A sum of squares for free fermions on a wheel with five spokes

The c are fermion operators, and n = c†c. There are N particles. Enclose the lowest eigenvalue E₀ of
  (a) H = (c†₁c₂ + c†₁c₅ − 3c†₁c₆ + 2c†₂c₃ + 2c†₂c₆ + c†₃c₄ + 2c†₃c₆ + c†₄c₅ − 3c†₄c₆ + 2c†₅c₆ + h.c.); N = 3
  (b) H = −(2c†₁c₂ + 2c†₁c₅ + 3c†₁c₆ + 2c†₂c₃ + 3c†₂c₆ + 2c†₃c₄ + 3c†₃c₆ + 2c†₄c₅ + 3c†₄c₆ + 3c†₅c₆ + h.c.); N = 2

Bounds are rounded outwards (lower ones down, upper ones up). Unless stated otherwise, percentages come from the rounded numbers as printed.

(a) The aim is to write the energy as a constant plus squares A†A, whose means cannot be negative. H is unchanged by complex conjugation and the site permutation (1 4)(2 3). Average the ground state over the group that these generate, and write ≃ between operators that then have equal means. Then H ≃ 4c†₁c₂ + 4c†₁c₅ − 12c†₁c₆ + 4c†₂c₃ + 8c†₂c₆ + 4c†₅c₆. Take
  A₁ = 6c₁ − c₂ − 2c₃ + 9c₄ − 9c₆
    A₁†A₁ = 36n₁ + n₂ + 4n₃ + 81n₄ + 81n₆ − (6c†₁c₂ + 12c†₁c₃ − 54c†₁c₄ + 54c†₁c₆ − 2c†₂c₃ + 9c†₂c₄ − 9c†₂c₆ + 18c†₃c₄ − 18c†₃c₆ + 81c†₄c₆ + h.c.) ≃ 117n₁ + 5n₂ + 81n₆ − 48c†₁c₂ − 42c†₁c₃ + 108c†₁c₄ − 270c†₁c₆ + 4c†₂c₃ + 54c†₂c₆
  A₂ = 8c₂ + 7c₃ + 4c₅ + 7c₆
    A₂†A₂ = 64n₂ + 49n₃ + 16n₅ + 49n₆ + (56c†₂c₃ + 32c†₂c₅ + 56c†₂c₆ + 28c†₃c₅ + 49c†₃c₆ + 28c†₅c₆ + h.c.) ≃ 113n₂ + 16n₅ + 49n₆ + 112c†₂c₃ + 120c†₂c₅ + 210c†₂c₆ + 56c†₅c₆
  A₃ = 3c†₁ + 3c†₂ − 9c†₃ + 9c†₄ − 5c†₅ + 9c†₆
    A₃†A₃ = 286 − 9n₁ − 9n₂ − 81n₃ − 81n₄ − 25n₅ − 81n₆ − (9c†₁c₂ − 27c†₁c₃ + 27c†₁c₄ − 15c†₁c₅ + 27c†₁c₆ − 27c†₂c₃ + 27c†₂c₄ − 15c†₂c₅ + 27c†₂c₆ − 81c†₃c₄ + 45c†₃c₅ − 81c†₃c₆ − 45c†₄c₅ + 81c†₄c₆ − 45c†₅c₆ + h.c.) ≃ 286 − 90n₁ − 90n₂ − 25n₅ − 81n₆ + 144c†₁c₂ − 54c†₁c₄ + 120c†₁c₅ − 216c†₁c₆ + 54c†₂c₃ − 60c†₂c₅ + 108c†₂c₆ + 90c†₅c₆
  (Σn − 3) ≃ −3 + 2n₁ + 2n₂ + n₅ + n₆, whose mean is 0
Let W = A₁†A₁ + A₂†A₂ + 2A₃†A₃ + 32(Σn − 3), and compare it with the energy term by term:
operator | coefficient in W | in 60H
c†₁c₂ | −48 + 2·144 = 240 | 240
c†₁c₅ | 2·120 = 240 | 240
c†₁c₆ | −270 + 2·(−216) = −702 | −720
c†₂c₃ | 4 + 112 + 2·54 = 224 | 240
c†₂c₆ | 54 + 210 + 2·108 = 480 | 480
c†₅c₆ | 56 + 2·90 = 236 | 240
n₁ | 117 + 2·(−90) + 32·2 = 1 | 0
c†₁c₃ | −42 | 0
c†₁c₄ | 108 + 2·(−54) = 0 | 0
n₂ | 5 + 113 + 2·(−90) + 32·2 = 2 | 0
n₆ | 81 + 49 + 2·(−81) + 32 = 0 | 0
c†₂c₅ | 120 + 2·(−60) = 0 | 0
n₅ | 16 + 2·(−25) + 32 = −2 | 0
1 | 2·286 + 32·(−3) = 476 | 0
So 60H ≃ W − 476 − n₁ − 2n₂ + 2n₅ + 42c†₁c₃ − 18c†₁c₆ + 16c†₂c₃ + 4c†₅c₆. As ⟨W⟩ ≥ 0 and products of n's have means in [0, 1] and the other terms in [−½, ½], E₀ ≥ (−476 − 1 − 2 − 21 − 9 − 8 − 2)/60 = −8.65.

For an upper bound, take the state (unnormalized; a ket lists its sites' occupations, and its own creation operators stand in the order of those sites):
  4|111000⟩ − 7|110100⟩ + 3|110010⟩ − 6|110001⟩ + 7|101100⟩ − 3|101010⟩ + 6|101001⟩ − 4|011100⟩ + 3|010110⟩ − 6|010101⟩ − 3|001110⟩ + 6|001101⟩ on sites 1, 2, 3, 4, 5 and 6, with ⟨c†₁c₂⟩ = ⟨c†₃c₄⟩ = −14/155, ⟨c†₁c₅⟩ = ⟨c†₄c₅⟩ = −21/155, ⟨c†₁c₆⟩ = ⟨c†₄c₆⟩ = 42/155, ⟨c†₂c₃⟩ = −139/310, ⟨c†₂c₆⟩ = ⟨c†₃c₆⟩ = −24/155, ⟨c†₅c₆⟩ = −36/155
This gives 4·(−14/155) + 4·(−21/155) − 12·(42/155) + 4·(−139/310) + 8·(−24/155) + 4·(−36/155) = −1258/155 from the hopping. So ⟨H⟩ = −1258/155 ≤ −8.1161.

Hence −8.65 ≤ E₀ ≤ −8.1161, a gap of 6.6% of the energy that the trial state gains by hopping (8.116). Numerically (uncertified) E₀ ≈ −8.1297, so the lower bound has 97% of the slack. Of the unrounded lower bound's slack in the ground state, in shares rounded to add up, the squares in turn hold 19%, 1%, 1%, and the leftover terms 79%.

(b) H is unchanged by complex conjugation and the site permutations (1 2 3 4 5) and (1 2)(3 5). Average the ground state over the group that these generate, and write ≃ between operators that then have equal means. Then H ≃ −20c†₁c₂ − 30c†₁c₆. Take
  A₁ = c₂ + 6c₃ − 4c₄ + 7c₅ − 6c₆
    A₁†A₁ = n₂ + 36n₃ + 16n₄ + 49n₅ + 36n₆ + (6c†₂c₃ − 4c†₂c₄ + 7c†₂c₅ − 6c†₂c₆ − 24c†₃c₄ + 42c†₃c₅ − 36c†₃c₆ − 28c†₄c₅ + 24c†₄c₆ − 42c†₅c₆ + h.c.) ≃ 102n₁ + 36n₆ − 92c†₁c₂ + 90c†₁c₃ − 120c†₁c₆
  A₂ = 3c†₁ + 2c†₂ + 4c†₃ + 3c†₄ + 3c†₅ + 5c†₆
    A₂†A₂ = 72 − 9n₁ − 4n₂ − 16n₃ − 9n₄ − 9n₅ − 25n₆ − (6c†₁c₂ + 12c†₁c₃ + 9c†₁c₄ + 9c†₁c₅ + 15c†₁c₆ + 8c†₂c₃ + 6c†₂c₄ + 6c†₂c₅ + 10c†₂c₆ + 12c†₃c₄ + 12c†₃c₅ + 20c†₃c₆ + 9c†₄c₅ + 15c†₄c₆ + 15c†₅c₆ + h.c.) ≃ 72 − 47n₁ − 25n₆ − 88c†₁c₂ − 90c†₁c₃ − 150c†₁c₆
  (Σn − 2) ≃ −2 + 5n₁ + n₆, whose mean is 0
Let W = A₁†A₁ + A₂†A₂ − 11(Σn − 2):
operator | in W | in 9H
c†₁c₂ | −92 − 88 = −180 | −180
c†₁c₆ | −120 − 150 = −270 | −270
n₁ | 102 − 47 − 11·5 = 0 | 0
c†₁c₃ | 90 − 90 = 0 | 0
n₆ | 36 − 25 − 11 = 0 | 0
1 | 72 − 11·(−2) = 94 | 0
So 9H ≃ W − 94. As ⟨W⟩ ≥ 0, E₀ ≥ −94/9 ≥ −10.4445.

For an upper bound, take the state:
  2|110000⟩ + 6|101000⟩ + 7|100100⟩ + 3|100010⟩ + 6|100001⟩ + 4|011000⟩ + 5|010100⟩ + 3|010001⟩ − 3|001010⟩ − 4|001001⟩ − 4|000110⟩ − 6|000101⟩ on sites 1, 2, 3, 4, 5 and 6, with ⟨c†₁c₂⟩ = 77/261, ⟨c†₁c₅⟩ = 46/261, ⟨c†₁c₆⟩ = 20/87, ⟨c†₂c₃⟩ = 0, ⟨c†₂c₆⟩ = 2/9, ⟨c†₃c₄⟩ = 98/261, ⟨c†₃c₆⟩ = 16/87, ⟨c†₄c₅⟩ = 7/87, ⟨c†₄c₆⟩ = 19/87, ⟨c†₅c₆⟩ = 6/29
This gives −4·(77/261) − 4·(46/261) − 6·(20/87) − 6·(2/9) − 4·(98/261) − 6·(16/87) − 4·(7/87) − 6·(19/87) − 6·(6/29) = −2630/261 from the hopping. So ⟨H⟩ = −2630/261 ≤ −10.0766.

Hence −10.4445 ≤ E₀ ≤ −10.0766, a gap of 3.7% of the energy that the trial state gains by hopping (10.077). Numerically E₀ ≈ −10.2361, so the lower bound has 57% of the slack. The squares hold 8%, 92%.